A four-state model of the N1–C2 spin correlation in formamidine, bounded by hand

Formamidine, CH₄N₂, is the planar all-trans zigzag NH₂–CH–NH, numbered 1 to 3 in that order. Its chain bonds lie in the yz plane at ±30° to +y, with the even atoms towards +z, and all its angles are 120°, with the zigzag continued by the H on N3. It has N1–C2 = 1.36, C2–N3 = 1.27, N–H = 1.01 and C–H = 1.09 Å. Take the Coulomb Hamiltonian Ĥ of 4 π electrons (20 more are frozen) in 3 orbitals: π₁² π₂² of Hartree–Fock (RHF) in cc-pVDZ, and the virtual π combination closest to the STO-3G space. A is the N1–C2 spin correlation, the scalar product of the π spins on the two atoms. Atomic orbitals are the valence STO-3G functions, projected on the active orbitals and Löwdin-orthogonalized.

Keep only the RHF determinant Φ and the normalized parts π₂² → π₃² of ĤΦ, π₂ → π₃ of AΦ and π₁² → π₃² of ĤΦ. In that order, rounding defines a finite model. With rows separated by semicolons, the energy above Φ's, in 0.01 Eh, is
H = [0, 10, 0, 8; 10, 82, 2, 14; 0, 2, 45, −3; 8, 14, −3, 113],
and A = −0.076 + 0.01B, with
B = [0, −6, 14, 14; −6, 3, 11, 11; 14, 11, −18, −25; 14, 11, −25, −17].
Enclose ⟨B⟩ in the lowest eigenvector ψ of H, whose eigenvalue is E₀. Bounds are rounded outwards.

The bounds on s² and 2sΔ, and the second proof's energy U, are rounded up before they are used. Widths and the percentage come from the printed numbers.

Without its first row and column, H has Gershgorin discs that start at 82 − 2 − 14 = 66, 45 − 2 − 3 = 40 and 113 − 14 − 3 = 96. By interlacing, its second eigenvalue is at least β = 40. The discs of B give −68 ≤ B ≤ 34. A trial vector with mean energy U and variance σ² is within an angle of ψ whose sine s obeys s² ≤ σ²/(σ² + (β − U)²). If B has mean b and variance Δ² in it, splitting ψ along and across it gives b − 2sΔ − s²(b + 68) ≤ ⟨B⟩ ≤ b + 2sΔ + s²(34 − b).

Φ itself has U = b = 0, σ² = 10² + 8² = 164 and Δ² = 6² + 14² + 14² = 428. So s² ≤ 164/(164 + 40²) ≈ 0.0930, 2sΔ ≤ 12.7, and ⟨B⟩ lies in [−20, 16].

First-order perturbation theory gives (1, −10/82, 0/45, −8/113), and 20 times that rounds to v = (20, −2, 0, −1). Then v·v = 405, Hv = (−28, 22, −1, 19) and Bv = (−2, −137, 283, 275), so U = −623/405 ≈ −1.53827, σ² = 1630/405 − U² ≈ 1.6584, b = −41/405 ≈ −0.101 and Δ² = 174487/405 − b² ≈ 430.8. So s² ≤ 1.6584/(1.6584 + 41.538²) ≈ 0.000961, 2sΔ ≤ 1.29, and ⟨B⟩ lies in [−1.5, 1.3].

Correcting each entry but the first by its residual over H_ii − U gives (20, −2 − 18.9/83.5, 1/46.5, −1 − 17.5/114.5), and 5 times that rounds to v = (100, −11, 0, −6). Then v·v = 10157, Hv = (−158, 14, −4, −32) and Bv = (−18, −699, 1429, 1381), so U = −15762/10157 ≈ −1.551836, σ² = 26200/10157 − U² ≈ 0.17131, b = −2397/10157 ≈ −0.236 and Δ² = 4438127/10157 − b² ≈ 436.9. So s² ≤ 0.17131/(0.17131 + 41.552²) ≈ 9.93×10⁻⁵, 2sΔ ≤ 0.417, and ⟨B⟩ lies in [−0.66, 0.19].

A second proof needs no gap. If H + λB − L is positive, its mean in ψ gives λ⟨B⟩ ≥ L − E₀ ≥ L − U, with U = −1.5518 from the last v. Each L is just under the lowest eigenvalue of H + λB, found numerically, at the best of 12 round λ of each sign. For λ = 0.02 and L = −1.5584 that matrix is [1.5584, 9.88, 0.28, 8.28; 9.88, 83.6184, 2.22, 14.22; 0.28, 2.22, 46.1984, −3.5; 8.28, 14.22, −3.5, 114.2184]. Eliminating from the last row up, exactly but shown rounded, leaves [0.95816, 8.84915, 0.53372; 8.84915, 81.84803, 2.65574; 0.53372, 2.65574, 46.09115], then [0.95198, 8.8184; 8.8184, 81.69501], and finally 0.95198 − 8.8184²/81.69501 ≈ 0.0001. All pivots are positive, so ⟨B⟩ ≥ (−1.5584 + 1.5518)/0.02 = −0.33.

For λ = −0.02 and L = −1.5542 that matrix is [1.5542, 10.12, −0.28, 7.72; 10.12, 83.4942, 1.78, 13.78; −0.28, 1.78, 46.9142, −2.5; 7.72, 13.78, −2.5, 114.8942]. Eliminating from the last row up, exactly but shown rounded, leaves [1.03548, 9.19409, −0.11202; 9.19409, 81.84148, 2.07984; −0.11202, 2.07984, 46.8598], then [1.03521, 9.19906; 9.19906, 81.74916], and finally 1.03521 − 9.19906²/81.74916 ≈ 6×10⁻⁵. All pivots are positive, so ⟨B⟩ ≤ (−1.5542 + 1.5518)/(−0.02) = 0.12.

The second proof's interval is 1.9 times narrower than the first proof's best. Together they put ⟨B⟩ in [−0.33, 0.12], and this model's ⟨A⟩ in [−0.0793, −0.0748]. Diagonalization (uncertified) gives E₀ = −1.5534, a second eigenvalue of 44.7 against β = 40, and ⟨B⟩ = −0.102, of whose size the width is 441%. With all ¹A′ states of these orbitals, ⟨A⟩ would be −0.067; the bounds cover neither the truncation nor the rounding.